Ising model on the ABC-stacked triangular lattice, with J₁, J₂, J₄, Y and h

The infinite ABC-stacked triangular lattice consists of the integer points (x, y, z) with x − y ≡ z mod 3, with metric R² = x² + xy + y² + 4z². Each site has a spin σ = ±1, and H = Σ J σᵢσⱼ + Σ Y σᵢσⱼσₖσₗ − Σ h σᵢ, counting each pair once, with couplings labelled by symmetry class. Y acts on every image of the tetrahedron (2,−1,0), (0,0,0), (1,1,0), (1,0,1) (2 per site).

class | R² | example | pairs per site
1 | 3 | (0,0,0) to (1,1,0) | 3
2 | 5 | (0,0,0) to (1,0,1) | 3
4 | 9 | (0,0,0) to (3,0,0) | 3

Bound the ground-state energy per site, E₀, for (J₁, J₂, J₄, Y, h) = (−6, −4, 6, 3, 1), (3, 1, 1, 1, 9) and (20, 3, −4, 6, 115).

With spatial averages M = ⟨σ⟩, C = ⟨σᵢσⱼ⟩ and U = ⟨σᵢσⱼσₖσₗ⟩, the energy per site is E = 3J₁C₁ + 3J₂C₂ + 3J₄C₄ + 2YU − hM. An inequality that holds in every state of a small cluster can be averaged over all the cluster's symmetry images. That makes it a linear constraint on these moments in any configuration, periodic or not. Below, a, b, c, … are the values on a cluster's sites, in order, and brackets give the classes of their pairs. Each step adds a constraint that the last optimum violates, and minimizes E again. The steps were picked from a wider search, with the final certificate known.

For (−6, −4, 6, 3, 1), E = −M − 18C₁ − 12C₂ + 18C₄ + 6U. Term by term, E ≥ −55 at the moments (M, C₁, C₂, C₄, U) = (1, 1, 1, −1, −1).
On the pair a (0,0,0), b (3,0,0) [in class 4], L₁ = ⟨(1−a)(1−b)⟩ = 1 − 2M + C₄ ≥ 0. It was −2 at the last optimum; now linear programming gives E ≥ −54 at (0, 1, 1, −1, −1).
On the triangle a (0,0,0), b (3,0,0), c (1,1,0) [ac, bc in class 1; ab in 4], ⟨(a+b−c)²⟩ = 3 − 4C₁ + 2C₄ ≥ 1, as the sum is odd, so L₂ = 1 − 2C₁ + C₄ ≥ 0. It was −2; now E ≥ −36 at (0, 0, 1, −1, −1).
On (0,0,0), (1,1,0), (1,0,1) [ab in 1; ac, bc in 2], (a+b−c)² ≥ 1 gives L₃ = 1 + C₁ − 2C₂ ≥ 0. It was −1; now E ≥ −30 at (0, 0, 1/2, −1, −1).
On (0,0,0), (3,0,0), (0,3,0) [all pairs in class 4], (a+b+c)² ≥ 1 gives L₄ = 1 + 3C₄ ≥ 0. It was −2; now E ≥ −79/3 at (1/3, 1/3, 2/3, −1/3, −1).
On the centred triangle a (0,0,0), b (3,0,0), c (1,1,0), d (0,3,0) [ac, bc, cd in 1; ab, ad, bd in 4], ⟨(a+b−c+d−1)²⟩ = 5 − 4M − 6C₁ + 6C₄ ≥ 1, so L₅ = 2 − 2M − 3C₁ + 3C₄ ≥ 0. It was −2/3; now E ≥ −26 at (0, 1/3, 2/3, −1/3, −1).
On the tetrahedron a (2,−1,0), b (0,0,0), c (1,1,0), d (1,0,1), add these lines, whose means follow the arrows:
  −(ab + ac + bc) → −3C₁
  −(ad + bd + cd) → −3C₂
  3abcd → 3U
Over 2⁴ states the least sum is −3, so L₆ = 1 − C₁ − C₂ + U ≥ 0. It was −1; now E ≥ −20 at (0, 1/3, 2/3, −1/3, 0).
The certificate is E + 20 = (27/4)L₂ + 3L₃ + (13/4)L₄ + (1/2)L₅ + 6L₆, in which no term is negative. From above, a search of periodic cells suggests σ = −1 only where x + 2y − z ≡ 0, 1 mod 4 (4-site cell). Per cell 4 of 12, 2 of 12 and 8 of 12 pairs are antiparallel, which matches the optimum, so E₀ = −20.
Relative to the ordering energy (a uniformly random configuration’s energy minus this one’s), 20, the gap went 175%, 170%, 80%, 50%, 32%, 30%, 0, and dropping one constraint reopens it to 45% (L₂), 10% (L₃), 33% (L₄), 1.7% (L₅) or 30% (L₆). For general couplings the multipliers are (−6J₁ − 3J₂ − 6Y − 3h)/4 on L₂, (−3J₂ − 2Y)/2 on L₃, (2J₁ + J₂ + 4J₄ + 2Y − h)/4 on L₄, h/2 on L₅ and 2Y on L₆. Varying h alone, the proof holds for 0 ≤ h ≤ 10. Above 10 the structure is beaten by σ = −1 only where x + 2y − z ≡ 0 mod 9 (3-site cell), with moments (1/3, 1/9, 5/9, −1/3, −1/3).

For (3, 1, 1, 1, 9), E = −9M + 9C₁ + 3C₂ + 3C₄ + 2U. With L₁ to L₆, E ≥ −20 at (1, −1, −1, 1, −1).
On (0,0,0), (1,1,0) [in class 1], L₇ = ⟨(1−a)(1−b)⟩ = 1 − 2M + C₁ ≥ 0. It was −2; now E ≥ −15 at (0, −1, −1, −1/3, −1).
On the sites of L₃, (a+b+c)² ≥ 1 gives L₈ = 1 + C₁ + 2C₂ ≥ 0. It was −2; now E ≥ −12 at (0, −1, 0, −1/3, −1).
On (2,−1,0), (0,0,0), (1,1,0) [all pairs in class 1], (a+b+c)² ≥ 1 gives L₉ = 1 + 3C₁ ≥ 0. It was −2; now E ≥ −10 at (1/3, −1/3, −1/3, −1/3, −1).
On the rhombus a (2,−1,0), b (0,0,0), c (3,0,0), d (1,1,0) [ab, ac, ad, bd, cd in 1; bc in 4], ⟨(a+b+c+d−1)²⟩ = 5 − 8M + 10C₁ + 2C₄ ≥ 1, so L₁₀ = 2 − 4M + 5C₁ + C₄ ≥ 0. It was −4/3; now E ≥ −8 at (1/2, 0, −1/2, 0, −1).
On the tetrahedron a (2,−1,0), b (0,0,0), c (1,1,0), d (1,0,1) [ab, ac, bc in 1; ad, bd, cd in 2; abcd in U], ⟨(1−a)(1−b)(1−c)(1−d) + (1+a)(1+b)(1+c)(1+d)⟩ = 2 + 6C₁ + 6C₂ + 2U, so L₁₁ = 1 + 3C₁ + 3C₂ + U ≥ 0. It was −3/2; now E ≥ −13/2 at (1/2, 0, 0, 0, −1).
The certificate is E + 13/2 = (15/8)L₁ + (3/8)L₇ + (9/8)L₁₀ + L₁₁ + (1 + U). Take σ = −1 only at (0,0,0), with periods (2,0,−1), (2,−2,1), (0,2,1) (4-site cell). Per cell 6 of 12, 6 of 12 and 6 of 12 pairs are antiparallel, which matches the optimum, so E₀ = −13/2.
Relative to the ordering energy, 13/2, the gap went 208%, 131%, 85%, 54%, 23%, 0, and dropping one constraint reopens it to 8.9% (L₁), 4.6% (L₇), 23% (L₁₀) or 23% (L₁₁). As C₂ = (1/4)L₁ + (1/4)L₇ − (1/4)L₁₀ + (1/3)L₁₁ − (1/3)(1 + U), any configuration within ε of E₀ has −(1/3)ε ≤ C₂ ≤ (2/3)ε.

For (20, 3, −4, 6, 115), E = −115M + 60C₁ + 9C₂ − 12C₄ + 12U. With L₁ to L₁₁, E ≥ −88 at (1, 1, −1, 1, −1).
On (0,0,0), (1,0,1) [in class 2], L₁₂ = ⟨(1−a)(1−b)⟩ = 1 − 2M + C₂ ≥ 0. It was −2; now E ≥ −163/2 at (1/2, 0, 0, 1, −1).
On a (2,−1,0), b (0,0,0), c (3,0,0), d (1,1,0), e (1,0,1), f (0,2,1) [ab, ac, ad, bd, cd, ef in 1; ae, be, de, df in 2; bf, ce in a further class 3, with R² = 8; bc in 4; af, cf in a further class 5, with R² = 11], ⟨(a+2b−c+d+2e+f−3)²⟩ = 21 − 36M + 10C₁ + 18C₂ − 4C₄ ≥ 1, so L₁₃ = 10 − 18M + 5C₁ + 9C₂ − 2C₄ ≥ 0. It was −1; now E ≥ −81 at (6/13, −1/13, 1/13, 1, −1).
On the sites of L₆, add:
  2d − 2(a + b + c) → −4M
  ab + ac + bc → 3C₁
  −(ad + bd + cd) → −3C₂
  abcd → U
Over 2⁴ states the least sum is −3, so L₁₄ = 3 − 4M + 3C₁ − 3C₂ + U ≥ 0. It was −4/13; now E ≥ −78 at (3/7, −1/7, 1/21, 1, −5/7).
On a (0,0,0), b (1,1,0), c (−1,2,0), d (0,3,0), e (1,0,1), f (−1,1,1), g (0,2,1), add:
  −2(a + d) − 4(b + c + g) − 6(e + f) → −28M
  2(ef + eg + fg) + bc + bd + cd → 9C₁
  5dg + 2(ae + af + be + cf) + bg + cg → 15C₂
  −6ad → −6C₄
  2(bf + ce) − 4ag → 0, in class 3
  bcdg → U
Over 2⁷ states the least sum is −17, so L₁₅ = 17 − 28M + 9C₁ + 15C₂ − 6C₄ + U ≥ 0. It was −16/7; now E ≥ −147/2 at (1/2, 0, 0, 1/3, −1).
The certificate is E + 147/2 = (51/4)L₇ + (11/8)L₁₁ + (67/8)L₁₄ + 2L₁₅ + (1/4)(1 + U). Take σ = −1 only where y + 2z ≡ 0 mod 4 (4-site cell). Per cell 6 of 12, 6 of 12 and 4 of 12 pairs are antiparallel, which matches the optimum, so E₀ = −147/2.
Relative to the ordering energy, 147/2, the gap went 20%, 11%, 10%, 6.1%, 0, and dropping one constraint reopens it to 0.91% (L₇), 0.83% (L₁₁), 9.1% (L₁₄) or 6.1% (L₁₅). The simpler choice of σ = −1 only where y ≡ 0 mod 3 (3-site cell) has moments (1/3, −1/3, 1/9, 1, −1/3), so the certificate's nonzero term is 1 + U = 2/3, and it lies (1/4)·(2/3) = 1/6 above the lower bound.

The searches whose results were kept took 0.8 s.